He with a screening length of 30, lowest ³Pᵉ state: a lower bound from the local energy, built term by term

Electrons 1 and 2 move around a fixed nucleus of charge 2. Their distances from it are a and b, and from each other u, and ∇ acts on the coordinates of both. A plasma screens each interaction over a length of 30. E is the lowest level with orbital angular momentum 1 and even parity. In atomic units
  H = −∇²/2 + V, with V = −2 exp(−a/30)/a − 2 exp(−b/30)/b + exp(−u/30)/u.
A large variational calculation gives E ≈ −0.614643 (computed). The task is to prove a lower bound without a basis set.

For x ≥ 0, 1 − 2x/(2 + x) ≤ exp(−x) ≤ 1 − 12x/(12 + 6x + x²). So for lower bounds V may be replaced by the smaller, rational
  V = −2/a − 2/b + 1/u + 720/(10800 + 180a + a²) + 720/(10800 + 180b + b²) − 2/(60 + u).
The configurations are |a − b| ≤ u ≤ a + b. The cosines of the triangle's angles at 1, 2 and the nucleus are c₁ = (a² + u² − b²)/(2au), c₂ = (b² + u² − a²)/(2bu) and c = (a² + b² − u²)/(2ab). The Cartesian coordinates x₁, y₁, x₂, y₂ are measured from the nucleus. The lowest state with angular momentum 0 about the z axis is unique and has no nodes beyond those that its symmetry forces, so it is χ times a function of a, b and u that is symmetric in a and b, where χ = x₁y₂ − y₁x₂. As ∇²χ = 0, ∇²(χf) = χΔf, where Δf = ∇²f + 2∇χ·∇f/χ. Then
  |∇a|² = 1, |∇b|² = 1, |∇u|² = 2, ∇a·∇b = 0, ∇a·∇u = c₁, ∇b·∇u = c₂, Δa = 4/a, Δb = 4/b, Δu = 8/u.

The local energy of φ = χ exp(−S) is
  W = Hφ/φ = V + ΔS/2 − |∇S|²/2.
For any state ψ of this form, integration by parts gives ⟨ψ|H − W|ψ⟩ = ∫|∇ψ − ψ∇φ/φ|²/2 ≥ 0, so E ≥ inf W (Barta's inequality). Here S must be finite inside the region. It may have cusps, but no kink across a surface, which would add a delta function to W. W is concave in the coefficients of S, so optimizing them is a convex problem with one constraint for each configuration, and only a few constraints are active. Adding a multiple of f to S changes W at the rate Δf/2 − ∇S·∇f. It can raise the best bound by at most its coefficient times the sum of these rates, weighted by the active constraints' Lagrange multipliers. Limits are for ε → 0⁺. Where W diverges, the constraint is that its leading coefficient is not negative, and the rates are those of that coefficient. The rates use the printed coefficients. Multipliers and optimized values are only computed. The multipliers add up to 1, apart from those where W diverges, and negligible ones are left out. “Proved” means that W ≥ the bound, with its denominators cleared, was verified rigorously for all configurations by Bernstein subdivision. Proved bounds are rounded down, and the gaps and their percentages come from the bounds and E as printed.

Start with S = α(a + b) + βu, for which
  W = 2(α − 1)/a + 2(α − 1)/b + (4β + 1)/u − α² − β² − αβc₁ − αβc₂ + 720/(10800 + 180a + a²) + 720/(10800 + 180b + b²) − 2/(60 + u).
With β = 0.001 and α = 1, E ≥ −1.01 is proved, which leaves a gap of 0.40 to the computed E.
At the optimum, the active constraints are:
  (1) a = 2/ε, b = 1/ε, u = 1/ε (both far away, in line on the same side of the nucleus): W → −α² − β², multiplier 0.993
  (2) a = 5000, b = 5000, u = 10000 (in line on opposite sides of the nucleus): multiplier 0.007
  (3) a = 2 + ε, b = ε, u = 2 (electron 2 at the nucleus, in line on the same side of the nucleus): εW → 2α − 2, multiplier 1
Constraint (2) lies on a = 0.5u, b = 0.5u, where
  W = (8α + 4β − 7)/u − (α + β)² + 1440/(10800 + 90u + 0.25u²) − 2/(60 + u).

Each new term comes from a scan of simple ones, with constants sized from the variational wave function. Every candidate in turn is added, with all the coefficients roughly optimized, and one is picked by how much of the gap it closes, with a penalty for a long Δf. The other candidates shown are sampled afterwards, favouring those that gain, but leaving out any that beat it or nearly tie. Pairs of the candidates shown are tried too, though some may be skipped. A pair is kept only if it looks clearly better than those tried that include the term picked and have no tiny coefficient. The search also tries dropping a term that it added earlier, or changing any constant in it. These tries are reported only when they are adopted.

Round 1. About 100 candidates are tried for a term γf, including these:
  f = ab/(a + b), Δf = 4a/(b(a + b)) + 4b/(a(a + b)) − 6a/(a + b)² − 6b/(a + b)² + 4ab/(a + b)³.
  f = ln(5 + a + b − u), Δf = 4/(a(5 + a + b − u)) + 4/(b(5 + a + b − u)) − 8/(u(5 + a + b − u)) − 2(2 − c₁ − c₂)/(5 + a + b − u)².
  f = ln(100 + a² + u²) + ln(100 + b² + u²), Δf = 30/(100 + a² + u²) − 4a²/(100 + a² + u²)² − 8u²/(100 + a² + u²)² − 8auc₁/(100 + a² + u²)² + 30/(100 + b² + u²) − 4b²/(100 + b² + u²)² − 8u²/(100 + b² + u²)² − 8buc₂/(100 + b² + u²)².
  f = au/(a + b + u) + bu/(a + b + u), Δf = 2(4a²b − a²u + 4ab² − 4abu + 2au² − b²u + 2bu²)/(abu(a + b + u)).
  f = (a − u)²/(3 + a + u)³ + (b − u)²/(3 + b + u)³.
  f = ln(10 + a) + ln(10 + b), Δf = 4/(a(10 + a)) − 1/(10 + a)² + 4/(b(10 + b)) − 1/(10 + b)².
One more from the sample is left out, because its weighted sum of rates is unreliable.
With all the coefficients optimized again:
  f | rates at (1), (2), (3) | weighted sum | best γ | bound
  ab/(a + b) | −0.56, −0.50, 2 | 1.4 | 0.16 | −0.86
  ln(5 + a + b − u) | 0, 0.00008, 0.4 | 0.40 | 0.21 | −0.94
  ln(100 + a² + u²) + ln(100 + b² + u²) | 0, −0.00080, 0 | −0.0000056 | no gain (meaning under about 1% of what is left to gain)
  au/(a + b + u) + bu/(a + b + u) | −0.13, −1.0, 0.5 | 0.36 | no gain
  (a − u)²/(3 + a + u)³ + (b − u)²/(3 + b + u)³ | 0, 0.0000000030, −0.10 | −0.10 | no gain
  ln(10 + a) + ln(10 + b) | 0, −0.00040, 0.2 | 0.20 | 8.4 | −0.68
Keep ln(10 + a) + ln(10 + b), so that S = α(a + b) + βu + γ(ln(10 + a) + ln(10 + b)).
With γ = 9, β = −0.054 and α = 0.2, E ≥ −0.682 is proved, which leaves a gap of 0.067.
At the optimum, the active constraints are:
  (1) a = 2.5, b = 2.4, u = 4.9 (in line on opposite sides of the nucleus): multiplier 0.53
  (2) a = 7.05, b = 1.28, u = 5.77 (in line on the same side of the nucleus): multiplier 0.47
Constraint (2) lies on a = b + ℓ, u = ℓ for some ℓ, where
  W = 2(α − 1)/b + (4β + 1)/ℓ + 2γ/(b(10 + b)) − γ/(2(10 + b)²) + 2γ/((10 + b + ℓ)(b + ℓ)) − γ/(2(10 + b + ℓ)²) + 720/(10800 + 180b + 180ℓ + b² + 2bℓ + ℓ²) + 720/(10800 + 180b + b²) − 2/(60 + ℓ) + 2(α − 1)/(b + ℓ) − (α + β + γ/(10 + b + ℓ))²/2 − (α − β + γ/(10 + b))²/2.

Round 2. About 100 candidates are tried for a term δf, including these:
  f = ln(0.5 + a + b − u), Δf = 4/(a(0.5 + a + b − u)) + 4/(b(0.5 + a + b − u)) − 8/(u(0.5 + a + b − u)) − 2(2 − c₁ − c₂)/(0.5 + a + b − u)².
  f = ln(10 + a + u) + ln(10 + b + u), Δf = 4/(a(10 + a + u)) + 8/(u(10 + a + u)) − (3 + 2c₁)/(10 + a + u)² + 4/(b(10 + b + u)) + 8/(u(10 + b + u)) − (3 + 2c₂)/(10 + b + u)².
  f = (a − b)²/(5 + u)², Δf = 8(a − b)/(a(5 + u)²) − 8(a − b)/(b(5 + u)²) + 4/(5 + u)² − 16(a − b)²/(u(5 + u)³) + 8(a − b)(c₂ − c₁)/(5 + u)³ + 12(a − b)²/(5 + u)⁴.
  f = (a − b)²/(2 + u)², Δf = 8(a − b)/(a(2 + u)²) − 8(a − b)/(b(2 + u)²) + 4/(2 + u)² − 16(a − b)²/(u(2 + u)³) + 8(a − b)(c₂ − c₁)/(2 + u)³ + 12(a − b)²/(2 + u)⁴.
  f = ln(20 + a² + b² + u²), Δf = 4(200 + 9a² + 9b² + 6u²)/(20 + a² + b² + u²)².
With all the coefficients optimized again:
  f | rates at (1), (2) | weighted sum | best δ | bound
  ln(0.5 + a + b − u) | 1.6, −0.52 | 0.60 | 0.024 | −0.677
  ln(10 + a + u) + ln(10 + b + u) | −0.13, 0.12 | −0.013 | −1.2 | −0.671
  (a − b)²/(5 + u)² | 0.020, −0.15 | −0.060 | −0.74 | −0.647
  (a − b)²/(2 + u)² | 0.042, −0.33 | −0.13 | −0.39 | −0.652
  ln(20 + a² + b² + u²) | −0.17, 0.083 | −0.051 | −0.66 | −0.652
Keep (a − b)²/(5 + u)², so that S = α(a + b) + βu + γ(ln(10 + a) + ln(10 + b)) + δ(a − b)²/(5 + u)².
With δ = −0.7, γ = 5.6, β = −0.09 and α = 0.465, E ≥ −0.648 is proved, which leaves a gap of 0.033.
At the optimum, the active constraints are:
  (1) a = 2.33, b = 2.33, u = 3.9 (114° apart as seen from the nucleus): multiplier 0.65
  (2) a = 6.76, b = 1.76, u = 5.75 (49° apart as seen from the nucleus): multiplier 0.26
  (3) a = 887.95, b = 0.95, u = 887 (in line on the same side of the nucleus): multiplier 0.09
Constraint (1) lies on a = b, where
  W = −β²(4b² − u²)/(4b²) + 4(α − 1)/b + (4β + 1)/u + 4γ/(b(10 + b)) − γ/(10 + b)² + 1440/(10800 + 180b + b²) + 2δ/(5 + u)² − 2/(60 + u) − (α + 0.5βu/b + γ/(10 + b))².

Round 3. About 100 candidates are tried for a term ηf, including these:
  f = au/(a + b + u) + bu/(a + b + u).
  f = ln(5 + u), Δf = 8/(u(5 + u)) − 2/(5 + u)².
  f = ab/(30 + a + b + u), Δf = 4a/(b(30 + a + b + u)) + 4b/(a(30 + a + b + u)) − 2a(3 + c₂)/(30 + a + b + u)² − 8ab/(u(30 + a + b + u)²) − 2b(3 + c₁)/(30 + a + b + u)² + 4ab(2 + c₁ + c₂)/(30 + a + b + u)³.
  f = a²/(3 + a) + b²/(3 + b), Δf = 10/(3 + a) − 8a/(3 + a)² + 2a²/(3 + a)³ + 10/(3 + b) − 8b/(3 + b)² + 2b²/(3 + b)³.
  f = (a − u)²/(10 + a + u)² + (b − u)²/(10 + b + u)².
  f = ln(10 + a + u) + ln(10 + b + u).
  f = a²/(30 + a + b + u) + b²/(30 + a + b + u).
With all the coefficients optimized again:
  f | rates at (1), (2), (3) | weighted sum | best η | bound
  au/(a + b + u) + bu/(a + b + u) | −0.11, 0.10, 0.34 | −0.015 | −0.080 | −0.646
  ln(5 + u) | −0.050, 0.045, 0.00077 | −0.021 | −1.0 | −0.632
  ab/(30 + a + b + u) | −0.0022, −0.0038, 0.51 | 0.043 | 0.12 | −0.644
  a²/(3 + a) + b²/(3 + b) | 0.14, −0.19, 0.21 | 0.061 | 0.059 | −0.645
  (a − u)²/(10 + a + u)² + (b − u)²/(10 + b + u)² | 0.00058, 0.018, −0.0045 | 0.0047 | 0.83 | −0.645
  ln(10 + a + u) + ln(10 + b + u) | −0.057, 0.039, 0.0021 | −0.027 | −1.2 | −0.634
  a²/(30 + a + b + u) + b²/(30 + a + b + u) | 0.047, −0.082, −0.70 | −0.054 | −0.48 | −0.640
Keep ln(5 + u), so that S = α(a + b) + βu + γ(ln(10 + a) + ln(10 + b)) + δ(a − b)²/(5 + u)² + η ln(5 + u).
With η = −1, δ = −0.8, γ = 5.3, β = 0.011 and α = 0.483, E ≥ −0.6323 is proved, which leaves a gap of 0.018.
At the optimum, the active constraints are:
  (1) a = 4.21, b = 1.79, u = 4 (71° apart as seen from the nucleus): multiplier 0.65
  (2) a = 2.44, b = 2.44, u = 4.24 (121° apart as seen from the nucleus): multiplier 0.28
  (3) a = 540.75, b = 0.75, u = 541.5 (in line on opposite sides of the nucleus): multiplier 0.07

Round 4. About 90 candidates are tried for a term ζf, including these:
  f = u²/(5 + a + b)², Δf = 20/(5 + a + b)² − 8u²/(a(5 + a + b)³) − 8u²/(b(5 + a + b)³) − 8u(c₁ + c₂)/(5 + a + b)³ + 12u²/(5 + a + b)⁴.
  f = u²/(2 + a + b)², Δf = 20/(2 + a + b)² − 8u²/(a(2 + a + b)³) − 8u²/(b(2 + a + b)³) − 8u(c₁ + c₂)/(2 + a + b)³ + 12u²/(2 + a + b)⁴.
  f = abu/(3 + a + b + u)³.
  f = ln(10 + a + b + u), Δf = 4/(a(10 + a + b + u)) + 4/(b(10 + a + b + u)) + 8/(u(10 + a + b + u)) − 2(2 + c₁ + c₂)/(10 + a + b + u)².
  f = abu/(30 + a + b + u)³.
  f = au/(a + b + u) + bu/(a + b + u).
With all the coefficients optimized again:
  f | rates at (1), (2), (3) | weighted sum | best ζ | bound
  u²/(5 + a + b)² | 0.036, −0.037, −0.0096 | 0.012 | 0.087 | −0.6311
  u²/(2 + a + b)² | 0.072, −0.078, −0.0097 | 0.024 | 0.042 | −0.6312
  abu/(3 + a + b + u)³ | −0.0012, −0.0017, 0.00038 | −0.0012 | −5.8 | −0.6271
  ln(10 + a + b + u) | 0.0041, −0.034, −0.00028 | −0.0069 | −0.16 | −0.6309
  abu/(30 + a + b + u)³ | 0.000020, −0.000026, 0.00035 | 0.000030 | no gain
  au/(a + b + u) + bu/(a + b + u) | 0.050, −0.14, −0.077 | −0.012 | −0.025 | −0.6317
Keep abu/(3 + a + b + u)³, so that S = α(a + b) + βu + γ(ln(10 + a) + ln(10 + b)) + δ(a − b)²/(5 + u)² + η ln(5 + u) + ζabu/(3 + a + b + u)³.
With ζ = −6, η = −0.8, δ = −1.08, γ = 5, β = −0.0159 and α = 0.517, E ≥ −0.6274 is proved, which leaves a gap of 0.013.
At the optimum, the active constraints are:
  (1) a = 3.18, b = 1.79, u = 3.47 (84° apart as seen from the nucleus): multiplier 0.6
  (2) a = 7.26, b = 1.65, u = 7.74 (101° apart as seen from the nucleus): multiplier 0.39
  (3) a = 3800.7, b = 0.7, u = 3800 (in line on the same side of the nucleus): multiplier 0.01
  (4) a = 3 + ε, b = 3, u = ε (electrons 1 and 2 together): εW → 4β + 4ζ/81 + 4η/5 + 1, multiplier 0.012

Round 5. About 90 candidates are tried for a term κf, including these:
  f = (a − b)²/(2 + a + b), Δf = 8(a − b)/(a(2 + a + b)) − 8(a − b)/(b(2 + a + b)) + 4/(2 + a + b) − 4(a − b)²/(a(2 + a + b)²) − 4(a − b)²/(b(2 + a + b)²) + 4(a − b)²/(2 + a + b)³.
  f = u², Δf = 20. It makes ε²W → −4κ² at a = 1/ε + 2, b = 2, u = 1/ε, so κ = 0.
  f = (a − b)²/(20 + a + b), Δf = 8(a − b)/(a(20 + a + b)) − 8(a − b)/(b(20 + a + b)) + 4/(20 + a + b) − 4(a − b)²/(a(20 + a + b)²) − 4(a − b)²/(b(20 + a + b)²) + 4(a − b)²/(20 + a + b)³.
  f = au/(3 + a + u)² + bu/(3 + b + u)².
With all the coefficients optimized again:
  f | rates at (1), (2), (3), (4) | weighted sum | best κ | bound
  (a − b)²/(2 + a + b) | 0.16, −0.40, −6.1, 0 | −0.12 | −0.018 | −0.6261
  (a − b)²/(20 + a + b) | 0.043, −0.18, −6.0, 0 | −0.10 | −0.059 | −0.6248
  au/(3 + a + u)² + bu/(3 + b + u)² | −0.0113, −0.00166, 0.000487, 0.667 | 0.00058 | 0.55 | −0.6268
Keep (a − b)²/(20 + a + b), so that S = α(a + b) + βu + γ(ln(10 + a) + ln(10 + b)) + δ(a − b)²/(5 + u)² + η ln(5 + u) + ζabu/(3 + a + b + u)³ + κ(a − b)²/(20 + a + b).
With κ = −0.06, ζ = −5, η = −0.95, δ = −0.95, γ = 4.4, β = 0.002 and α = 0.56, E ≥ −0.625 is proved, which leaves a gap of 0.010.

So far, S = 0.56(a + b) + 0.002u + 4.4(ln(10 + a) + ln(10 + b)) − 0.95(a − b)²/(5 + u)² − 0.95 ln(5 + u) − 5abu/(3 + a + b + u)³ − 0.06(a − b)²/(20 + a + b)
gives E ≥ −0.625. The gap is 2.6% of the first one. Optimized, all the terms give −0.6248, and leaving out one that was added earlier would give:
  without ln(10 + a) + ln(10 + b): −1.00
  without (a − b)²/(5 + u)²: −0.663
  without ln(5 + u): −0.6330
  without abu/(3 + a + b + u)³: −0.6299

The search went further. Those steps are left out, as each gained little or was not proved, but they did lead to a better bound. The best one proved is E ≥ −0.6236, which leaves a gap of 0.0090, and comes from
  S = 0.559(a + b) − 0.0038u + 4.5(ln(10 + a) + ln(10 + b)) − (a − b)²/(5 + u)² − 0.7 ln(5 + u) − 8.6abu/(3 + a + b + u)³ − 0.07(a − b)²/(20 + a + b) − 0.07 ln(10 + u²).